Temple's inequality by Wick ordering in two dimensions

A particle in two dimensions has H = −∇² + V with V = x⁴/10 + 2y⁴ − x²y/2 + 4y² (ħ²/2m = 1). E₀ is its lowest energy. Enclose E₀ from the mean and variance of H in a Gaussian.

Bounds are rounded outwards (lower ones down, upper ones up), and energy variances are rounded up. Gaps and percentages come from the rounded numbers as printed.

The ground state is unchanged by every reversal of coordinates that keeps V; let E₁ be the next such level. With V₀ = 4x²/9 + 4y²,
  V − V₀ = (1/10)(x² − 5y²/6 − 5y/6 − 55/18)² + (139/72)(y² − 5y/139 − 127/417)² + (1/6)(xy − x)² + (248/417)(y − 115/248)² − 923/744
V₀'s first such excited state is the one that grows as x² times its Gaussian, at 2/3 + 2 + 4/3 + 4/3 = 16/3, so E₁ ≥ 16/3 − 923/744 > 4 = ρ. If E₁ ≥ ρ, then (H − E₀)(H − ρ) ≥ 0, so a state of mean energy η < ρ and variance σ² gives Temple's bounds η − σ²/(ρ − η) ≤ E₀ ≤ η.

If a Gaussian φ² gives x the variance α, the Wick powers :x²: = x² − α, :x³: = x³ − 3αx and :x⁴: = x⁴ − 6αx² + 3α² are orthogonal, with ⟨(:xⁿ:)²⟩ = n!αⁿ. Mixed powers are their products. In them, the constant term of Hφ/φ is η and the rest gives σ².

Take φ = e^(−x²/2 − 3y²/2), with variances (1/2, 1/6). Then
  Hφ/φ = x⁴/10 + 2y⁴ − x²y/2 − x² − 5y² + 4
    = (1/10):x⁴: + 2:y⁴: − (1/2):x²y: − (7/10):x²: − 3:y²: − (1/4):y: + 349/120
  σ² = (1/10)²(3/2) + 2²(1/54) + (1/2)²(1/12) + (7/10)²(1/2) + 3²(1/18) + (1/4)²(1/6) ≤ 0.866
with 58% of that from :y²:. So η = 349/120 and E₀ ≥ 349/120 − 0.866/(4 − 349/120) > 2.115.

Take φ = e^(−3x²/8 − 5y²/4), with variances (2/3, 1/5). Then
  Hφ/φ = x⁴/10 + 2y⁴ − x²y/2 − 9x²/16 − 9y²/4 + 13/4
    = (1/10):x⁴: + 2:y⁴: − (1/2):x²y: − (13/80):x²: + (3/20):y²: − (1/3):y: + 1679/600
  σ² = (1/10)²(128/27) + 2²(24/625) + (1/2)²(8/45) + (13/80)²(8/9) + (3/20)²(2/25) + (1/3)²(1/5) ≤ 0.293
with 52% of that from :y⁴:. So η = 1679/600 and E₀ ≥ 1679/600 − 0.293/(4 − 1679/600) > 2.554.

So 2.554 ≤ E₀ ≤ 2.799, a gap of 8.9% of the zero-point energy. Numerically (uncertified) E₀ ≈ 2.7631. On the same scale the lower bounds 2.115 and 2.554 miss it by 23% and 7.6%, and the upper bounds 2.909 and 2.799 by 5.3% and 1.3%.